A one-dimensional cluster A₂BC with contact forces

The real line holds two bosons A of mass 3, one particle B of mass 1 and one particle C of mass 2. H = Σpᵢ²/2mᵢ + Σgᵢⱼδ(xᵢ − xⱼ) over six pairs (ħ = 1), where g(AA) = 1, g(AB) = −2, g(AC) = −1 and g(BC) = 1. Is A₂BC stable, and where is the bottom E of its spectrum?

Decimal bounds, including those on the margin of stability, are rounded outwards (lower ones down, upper ones up). Percentages come from the printed bounds.

A pair of reduced mass μ has the cusp exp(−κ|x|), with κ = −μg: κ(AA) = −1 × 3/2 = −3/2, κ(AB) = 2 × 3/4 = 3/2, κ(AC) = 1 × 6/5 = 6/5 and κ(BC) = −1 × 2/3 = −2/3. So AB is bound at −½ × 3/2 × 2 = −3/2 and AC is bound at −½ × 6/5 × 1 = −3/5.

Hall–Post: the internal kinetic energy is the sum of the pairs' relative ones with weights (mᵢ + mⱼ)/9, and each weight divides that pair's energy. Dropping the AA and BC repulsion leaves E ≥ −2 × (3/2)/(4/9) − 2 × (3/5)/(5/9) = −891/100 = −8.9100.

Barta: E is at least the least Hψ/ψ of any positive ψ. The product ψ of the six cusps cancels every δ, and decays in each gap at the rate a = Σκ of the pairs spanning it. With vᵢ = −∂ᵢ ln ψ/mᵢ, the six orderings up to reflection have
ordering | a | v | Hψ/ψ = −Σ½mv² | probability
AABC | 6/5, 27/5, 26/15 | −2/5, −7/5, 11/3, 13/15 | −6/25 − 147/50 − 121/18 − 169/225 = −799/75 | 0.0255
AACB | 6/5, 27/5, 7/3 | −2/5, −7/5, 23/15, 7/3 | −6/25 − 147/50 − 529/225 − 49/18 = −619/75 | 0.0189
ABAC | 6/5, 8/15, 26/15 | −2/5, 2/3, −2/5, 13/15 | −6/25 − 2/9 − 6/25 − 169/225 = −109/75 | 0.2581
ABCA | 6/5, 8/15, 6/5 | −2/5, 2/3, −1/3, 2/5 | −6/25 − 2/9 − 1/9 − 6/25 = −61/75 | 0.3729
ACAB | 6/5, 8/15, 7/3 | −2/5, 1/3, −3/5, 7/3 | −6/25 − 1/9 − 27/50 − 49/18 = −271/75 | 0.1918
BAAC | 7/3, 8/15, 26/15 | −7/3, 3/5, −2/5, 13/15 | −49/18 − 27/50 − 6/25 − 169/225 = −319/75 | 0.1328
The least value, in AABC, proves E ≥ −799/75 ≥ −10.6534. The probabilities go as 1/Πa, and averaging with their unrounded values gives E ≤ −2.3640.

The v need not be a gradient. Squaring ∂ᵢ + mᵢvᵢ proves E ≥ −max Σ½mv² whenever the separation speeds of two neighbours, before and after their exchange, add up to at least −2g: −2 for AA, 4 for AB, 2 for AC and −2 for BC. The optimum rounds to this, with v reversed and negated in mirror images.
ordering | v | Σ½mv²
AABC | 0, −0.9, 2.29, 0.21 | 3.88115
AACB | −0.09, −1.09, 1.15, 1.23 | 3.87325
ABAC | −1.23, −0.2, 0.61, 1.03 | 3.9084
ABCA | −1.03, 0.56, −0.44, 1.14 | 3.89115
ACAB | −0.85, 0.19, −0.05, 2.36 | 3.9084
BAAC | −2.3, 0.67, −0.33, 0.63 | 3.8786
In BAAC, for instance, BA has 2.97 + 1.03 = 4 with ABAC, AA has 2 × (−1) = −2 and AC has 0.96 + 1.04 = 2 with BACA. Hence E ≥ −3.9084.

For an upper bound, let the rate in a gap depend freely on the two groups that it separates: a = 2.2 for A–ABC, 2.3 for B–A₂C, 1.7 for C–A₂B, 4.6 for A₂–BC and 1.8 for AB–AC.
ordering | probability, rounded to sum to 1 | v | Σ½mv² | contacts Σga
AABC | 0.0943 | −11/15, −0.8, 2.9, 0.85 | 6.694 | 2.2 − 9.2 + 1.7 = −5.3
AACB | 0.0697 | −11/15, −0.8, 1.15, 2.3 | 5.734 | 2.2 − 4.6 + 2.3 = −0.1
ABAC | 0.2410 | −11/15, 0.4, 1/30, 0.85 | 1.611 | −4.4 − 3.6 − 1.7 = −9.7
ABCA | 0.1863 | −11/15, 0.4, −0.2, 11/15 | 1.733 | −4.4 + 1.8 − 2.2 = −4.8
ACAB | 0.1782 | −11/15, 0.2, −1/6, 2.3 | 3.533 | −2.2 − 1.8 − 4.6 = −8.6
BAAC | 0.2305 | −2.3, 1/6, 1/30, 0.85 | 3.411 | −4.6 + 1.8 − 1.7 = −4.5
The unrounded entries give E ≤ −3.1503, and sums of 3, 8 and 24 such functions, with identical particles told apart and then symmetrized, give −3.1754, −3.2893 and −3.3189 (1.2 s).

Against E ≤ −3.3189, relative gaps are 168% for Hall–Post, 221% for Barta and 17% for the unrounded v, whose bound is −3.8891 (50 ms). Dropping the AA repulsion lowers that to −4.506. Dropping the BC repulsion lowers that to −4.609. Uncertified, the optimum's multipliers (and the trial state) give probability 0.169 (0.236) to ABAC, 0.270 (0.222) to BAAC and 0.134 (0.187) to ACAB, the trial state's three likeliest orderings, while ⟨δ⟩ is 0.10 (0.67) for AA, 1.59 (1.42) for AB, 0.98 (1.13) for AC and 0.46 (0.63) for BC.

The same bound on the fragments gives thresholds of at least −3.2750 for C + A₂B, −21/10 for AB + AC, at least −1.7323 for A + ABC, at least −1.1459 for B + A₂C and 0 for A₂ + BC. So A₂BC is stable, by at least 0.0439, or about 1.3% of |E|.